Anharmonic zero-point energy of NO₂⁺

In dimensionless normal coordinates q ∈ ℝ⁴, without rotational and Coriolis terms, model NO₂⁺ by H = Σωᵢ(pᵢ² + qᵢ²)/2 + V₃ + V₄ + 0.3Σqᵢ⁶, with pᵢ = −i∂ᵢ. In cm⁻¹, ω₁ = 2445 (N–O stretch), ω₂ = 1452 (N–O stretch), ω₃ = 656 (bend) and ω₄ = 656 (bend), and

V₃ = −285q₁²q₂ − 51q₂³ + 74(q₂q₃² + q₂q₄²),
V₄ = 6.7q₁⁴ + 24q₁²q₂² − 32(q₁²q₃² + q₁²q₄²) + 2.3q₂⁴ − 12(q₂²q₃² + q₂²q₄²) + 2.5(q₃⁴ + q₄⁴) + 5.1q₃²q₄².

These are the leading terms, rounded, of a fit to B3LYP/def2-TZVPP gradients, and the sextic wall is added by hand. Bound the lowest eigenvalue E. All claims are about this model, not about experiment.

Bounds, including any figure marked "at least", are rounded outwards (lower ones down, upper ones up), and the threshold for t is rounded up. Widths and percentages come from the printed numbers.

The wall is needed. Without it, the potential along q = t(0, −1, 1, 0) is 1054t² − 23t³ − 7.2t⁴, negative beyond t = 10.7, so a wave packet moved out there has arbitrarily low energy.

The harmonic ground state has energy 2604.5, plus ¾(6.7 + 2.3 + 5) + ¼(24 − 64 − 24 + 5.1) = −4.225 from V₄ and 2.25 from the wall. So E ≤ 2602.525. At second order, V₃'s mean slopes lower this by 145²/2904 = 7.24001, and its three-quantum states by 4.64029 (3.20187 from q₁²q₂). The result, 2590.64470, is no bound.

For polynomials Wᵢ(q), ‖(∂ᵢ + Wᵢ)ψ‖² ≥ 0 says that pᵢ² ≥ ∂ᵢWᵢ − Wᵢ². So E ≥ L if the potential plus Σωᵢ(∂ᵢWᵢ − Wᵢ²)/2 − L is a sum of squares. A semidefinite program finds W and Gram matrices of sizes 10, 6, 6, 2, 6, 2, 2 and 1, which are then made exact and checked. The slack is the distance from L to the best upper bound, 2590.64, relative to the 11.9 by which the harmonic state lies above that.

terms in Wᵢ | coefficients | L | slack | time
linear | 5 | 1703.7 | 7450% | 100 ms
linear, and qᵢ², qᵢ³ | 10 | 2393.7 | 1650% | 100 ms
any quadratic (without qᵢ³) | 12 | 2234.9 | 2990% | 100 ms
cubic in qᵢ and one other mode | 28 | 2589.1 | 13% | 200 ms
any cubic | 28 | 2589.1 | 13% | 100 ms

Ritz's method gives E ≤ 2595.32 with up to 2 quanta (15 states), 2590.66 with up to 4 quanta (70 states) and 2590.64 with up to 6 quanta (210 states). Up to 14 quanta change none of these digits.

The last certificate's largest terms are

W₁ ≈ 0.995q₁ − 0.09q₁q₂ − 0.005q₁q₃² − 0.005q₁q₄² + 0.002q₁³
W₂ ≈ 0.997q₂ − 0.085 − 0.044q₁² − 0.035q₂² + 0.024q₃²
W₃ ≈ 0.997q₃ + 0.059q₂q₃ − 0.027q₁²q₃ − 0.008q₂²q₃ + 0.004q₃³
W₄ ≈ 0.997q₄ + 0.059q₂q₄ − 0.027q₁²q₄ − 0.008q₂²q₄ + 0.004q₄³

To first order, −285q₁²q₂ calls for 2·(−285)/6342 = −0.090 as the coefficient of q₁q₂ in W₁; the optimum has −0.090. The dual program is a relaxation: it minimizes the energy over moments of q that obey just these inequalities. The next table gives the fall in L when one Wᵢ alone is kept linear, and uncertified moments for linear W / cubic W / the best Ritz state.

mode | loss | ⟨q⟩ | ⟨q²⟩ | ⟨q⁴⟩
1 (2445) | 230 | 0 | 0.950 / 0.510 / 0.509 | 33.87 / 0.75 / 0.78
2 (1452) | 52 | 0.042 / 0.101 / 0.100 | 0.609 / 0.518 / 0.516 | 13.57 / 0.78 / 0.81
3 (656) | 1.3 | 0 | 0.705 / 0.504 / 0.503 | 18.65 / 0.76 / 0.76
4 (656) | 1.3 | 0 | 0.705 / 0.504 / 0.503 | 18.65 / 0.76 / 0.76

Of the first row's slack, the second row (one-mode terms) removes 78%, and the fourth (those and pairs of modes) 99.83%. For this model of NO₂⁺, 2589.1 ≤ E ≤ 2590.64, a width of 0.059% of E. The harmonic value 2604.5 is too high by at least 13, and the second-order one is too high by at least 0.0046. With the wall raised from 0.3, the same methods give [2592.1, 2595.3] (width 3.2) at 0.9 and [2601.8, 2610.5] (width 8.7) at 3.

Gaps and ratios use the printed bounds unless stated. Intermediate decimals and uncertified values are each rounded from full precision, but the second-order result uses the printed terms. The final lower bound is the row 'any cubic', and needs its whole certificate, not just the terms printed.